Sum-rule bounds on the polarizability of AlI

AlI has a bond of 2.58 Å, with z pointing from Al to I. Ĥ is the Coulomb Hamiltonian of 8 electrons (30 more are frozen) in 8 orbitals: 8σ² 4π⁴ 9σ² of Hartree–Fock (RHF) in def2-TZVPD (whose core potential replaces a further 28 electrons, not counted in the labels), and the 4 virtual combinations spanning their coupled response to an electric field along x. Its rounded integrals define a finite-basis problem, not the continuum one. Energies are in Eh, with totals counted from E(RHF) = −538.639 Eh. The Fock levels are 8σ −0.478, 4π −0.369, 9σ −0.319, v₁ 0.026, v₂ 0.145, v₃ 0.182 and v₄ 0.198. Percentages are uncertified weights of vectors in excitations i → a of the RHF determinant (only the largest are listed).

ψ is the lowest of 480 ¹A₁ states (in C₂v). An excited state n, at ω above it, has strength s = |⟨n|X|ψ⟩|², where X sums the electrons' coordinates. Bound α_xx = 2Σs/ω in atomic units, from the sums m_k = Σsωᵏ, which are expectation values in ψ, and a sharp floor under ω. Bounds are rounded outwards. Widths are taken from the printed bounds; other table entries, intermediate steps and diagnostics use unrounded values.

X takes ψ into 444 excited ¹B₁ states, as 34% 4π → v₂, 17% 4π → v₃ and 16% 9σ → v₁. The lowest (98% 9σ → v₁) has ω ≥ Δ = 0.180. Both ψ and Δ come from an untimed diagonalization, and are then verified. The sums are m₀ = 10.7090, m₁ = 3.93958, m₂ = 1.52668 and m₃ = 0.615700. Putting every ω at Δ gives Unsöld's α_xx ≤ 2m₀/Δ = 21.418/0.180 ≈ 119. The mean is a₁ = m₁/m₀ = 0.36788, so by convexity α_xx ≥ 21.418/0.36788 ≈ 58.2. With the variance b₁² = m₂/m₀ − a₁² ≈ 0.00723, the worst case is a 2×2 matrix with elements a₁, b₁ and a* that has one level at Δ. That needs a* = 0.180 + 0.00723/(0.36788 − 0.180) ≈ 0.2185, so α_xx ≤ 21.418/(0.36788 − 0.00723/0.2185) ≈ 64.0. From m₃ the true element is a₂ ≈ 0.3307, and 21.418/(0.36788 − 0.00723/0.3307) ≈ 61.8 is a lower bound again. In general the sums through m_2k fix k Lanczos steps, and α_xx = 2m₀/(a₁ − b₁²/(a₂ − b₂²/…)). As the derivatives of 1/ω alternate in sign, this is too low when cut off after a_k (Gauss), and too high when closed by the a* that puts a pole at Δ (Radau):
k | a_k | b_k | a* | α_xx ≥ | ≤ | width/middle
1 | 0.3679 | 0.08501 | 0.2185 | 58.2 | 64.0 | 9.5%
2 | 0.3307 | 0.2334 | 0.6654 | 61.8 | 63.3 | 2.4%
3 | 0.9994 | 0.4347 | 0.7457 | 62.67 | 63.03 | 0.57%
4 | 0.8809 | 0.3145 | 0.9113 | 62.953 | 63.009 | 0.089%
5 | 1.336 | 0.6743 | 1.250 | 62.988 | 63.005 | 0.027%

The 5 steps take 0.6 ms. At k = 2, Gauss puts the rounded strengths 4.21 at 0.262 and 6.50 at 0.436, and Radau 1.53 at 0.180, 9.09 at 0.395 and 0.09 at 0.789. The uncertified spectrum's main lines are 1.36 at 0.180 (98% 9σ → v₁), 4.26 at 0.386 (31% 4π → v₃) and 2.73 at 0.395 (35% 4π 9σ → v₁²). Radau's pole at Δ gives 27% of its bound, and the real level 24% of α_xx. The upper side has 16% of the unrounded slack. The oscillator strengths sum to 2m₁ = 7.88, against 8 active electrons.

For comparison, coupled Hartree–Fock with all explicit electrons and all of def2-TZVPD gives α_xx = 66.3 (uncertified). At a frequency ν < 0.180, 2/ω becomes 1/(ω − ν) + 1/(ω + ν). At k = 5, the ν² coefficient of α_xx lies in [785.0, 790.5], and α_xx(ν) in:
ν | k = 1 | k = 2 | k = 5
0.054 | [59.5, 66.8] | [63.7, 65.8] | [65.427, 65.464]
0.11 | [63.9, 79.5] | [70.7, 77.2] | [76.03, 76.31]
0.16 | [71.8, 148.2] | [85.5, 136.2] | [122.8, 130.2]

Changing Al–I from 2.58 Å, with new orbitals:
Al–I | Δ | m₀ | a₁ | b₁ | α_xx at k = 1 | at k = 5
2.20 Å | 0.177 | 10.43 | 0.3775 | 0.108 | [55.2, 63.7] | [62.644, 62.665]
3.00 Å | 0.169 | 10.99 | 0.3549 | 0.0642 | [61.9, 66.0] | [64.721, 64.747]

So α_xx rises at each step from 2.20 Å to 3.00 Å.